A spin glass with unequal bonds on the kagome lattice, repeating every 27 sites

The infinite kagome lattice consists of the integer points (x, y) with x and y not both even, with metric R² = x² + xy + y². Spins σ = ±1 have H = −Σ J σσ′, with bonds on the pairs at R² = 1. The couplings have periods (6,0) and (0,6). A cell's sites are a (1,0), b (3,0), c (5,0), d (0,1), e (1,1), f (2,1), g (3,1), h (4,1), i (5,1), j (1,2), k (3,2), l (5,2), m (0,3), n (1,3), o (2,3), p (3,3), q (4,3), r (5,3), s (1,4), t (3,4), u (5,4), v (0,5), w (1,5), x (2,5), y (3,5), z (4,5), A (5,5). Two letters name a bond, which may cross into the next cell. Unless listed, J = 1.

Sample 1: J = −1 on gh, ns, sv, ty; J = −2 on lq, mr; J = 2 on by, cA, ef, fg, gk, hi, kp, op, qr, sw; J = −3 on ru, tx; J = 3 on ae, bf, bz, ch, de, pt, qt, wx, xy.
Sample 2: J = −1 on ad, ae, bz, ci, de, dl, gh, hi, hk, kp, lr, op, pt, ru; J = −2 on di, fj, os, qt; J = 2 on fg, ko, mn, pq, qr, ty; J = −3 on jn, lq, uz; J = 3 on ef, mu, yz.
Sample 3: J = −1 on ae, by, bz, ci, hi, hk, no, ns, qt, xy; J = −2 on gk, mu; J = 2 on ad, aw, lq, op, pq, wx; J = −3 on bg, de, gh, jm, lr, os, pt, zA; J = 3 on ch, dl, ej, ko, ru, vw, vA, yz.
Sample 4: J = −1 on bf, xy; J = −2 on hk, mu, os; J = 2 on ad, ae, ch, de, fg, gh, hi, jm, ty, uz, vw, yz; J = 3 on cA, ef, lr, ru, sv, tx.

Bound each sample's ground-state energy per cell, E₀, over all configurations of the infinite lattice.

Per cell, E = −S + 2W, where S is the sum of the strengths |J|, and W is that sum over the broken (positive) terms. A loop with a negative product of J is frustrated: it must break a bond. If such loops are weighted so that those through each term add to at most its strength, their total weight is at most W. Those tried here repeat no letter, and loops must close in the infinite lattice.

Sample 1 has S = 88. Its shortest candidates have 3 terms (ghk, lqr, nos, svw), and the best weights give W ≥ 4. Breaking gh, lr, no, sv in every cell would pay for these, but gives hilqpk no break. Allowing up to 6, 7, 8, 9, 10 terms (8, 32, 92, 172, 248 candidates) gives 5, 11/2, 11/2, 11/2, 6.
The certificate puts weight 1 on lqr, bghcAz, hilqpk, optxws, adicvsw, mnoptxwvAu. So E₀ ≥ −88 + 2·6 = −76.
Setting σ = +1 only on l, s, u, w, x, y, z, A, and reversing all spins with each step of (6,0) or (0,6), breaks di, gh, il, lr, os, vw, so W = 6 and E₀ = −76. The shortest loops proved 67% of W.

Sample 2 has S = 76. Its shortest candidates have 3 terms (ade, byz, efj, jmn, mru, nos, uzA), and the best weights give W ≥ 7. Breaking ad, by, ej, jm, mr, no, uA in every cell would pay for these, but gives optxws no break. Allowing up to 6, 7, 8 terms (12, 39, 103 candidates) gives 8, 33/4, 9.
The certificate puts weight 1 on byz, efj, jmn, nos, uzA, adicvw, optxws, qruzyt, defjnmrl. So E₀ ≥ −76 + 2·9 = −58.
Setting σ = +1 only on a, c, d, h, j, m, p, q, r, u, and reversing all spins with each step of (0,6), breaks ad, by, ej, mn, os, ru, uA, so W = 9 and E₀ = −58. The shortest loops proved 78% of W.

Sample 3 has S = 94. Its shortest candidates have 3 terms (bfg, ghk, jmn, lqr, mru, nos, txy, uzA), and the best weights give W ≥ 8. Breaking bf, hk, jn, mr, no, qr, tx, uz in every cell would pay for these, but gives adicvw no break. Allowing up to 6, 7 terms (12, 42 candidates) gives 9, 10.
The certificate puts weight 1 on bfg, ghk, jmn, lqr, mru, nos, txy, uzA, adicvw, ghilqpk. So E₀ ≥ −94 + 2·10 = −74.
Setting σ = −1 only on a, b, c, d, h, k, l, m, o, p, q, y, z, and reversing all spins with each step of (0,6), breaks bf, di, hk, il, mn, mr, ns, qr, ty, uz, so W = 10 and E₀ = −74. The shortest loops proved 80% of W.

Sample 4 has S = 81. Its shortest candidates have 3 terms (bfg, ghk, mru, nos, txy), and the best weights give W ≥ 5. Breaking bf, gk, mr, no, xy in every cell would pay for these, but gives hilqpk no break. Allowing up to 6, 7 terms (8, 31 candidates) gives 7, 8.
The certificate puts weight 1 on bfg, ghk, mru, nos, txy, hilqpk, optxws, dejmurl. So E₀ ≥ −81 + 2·8 = −65.
Setting σ = +1 on the whole cell breaks bf, hk, mu, os, xy, so W = 8 and E₀ = −65. The shortest loops proved 63% of W.

All this took 3 s.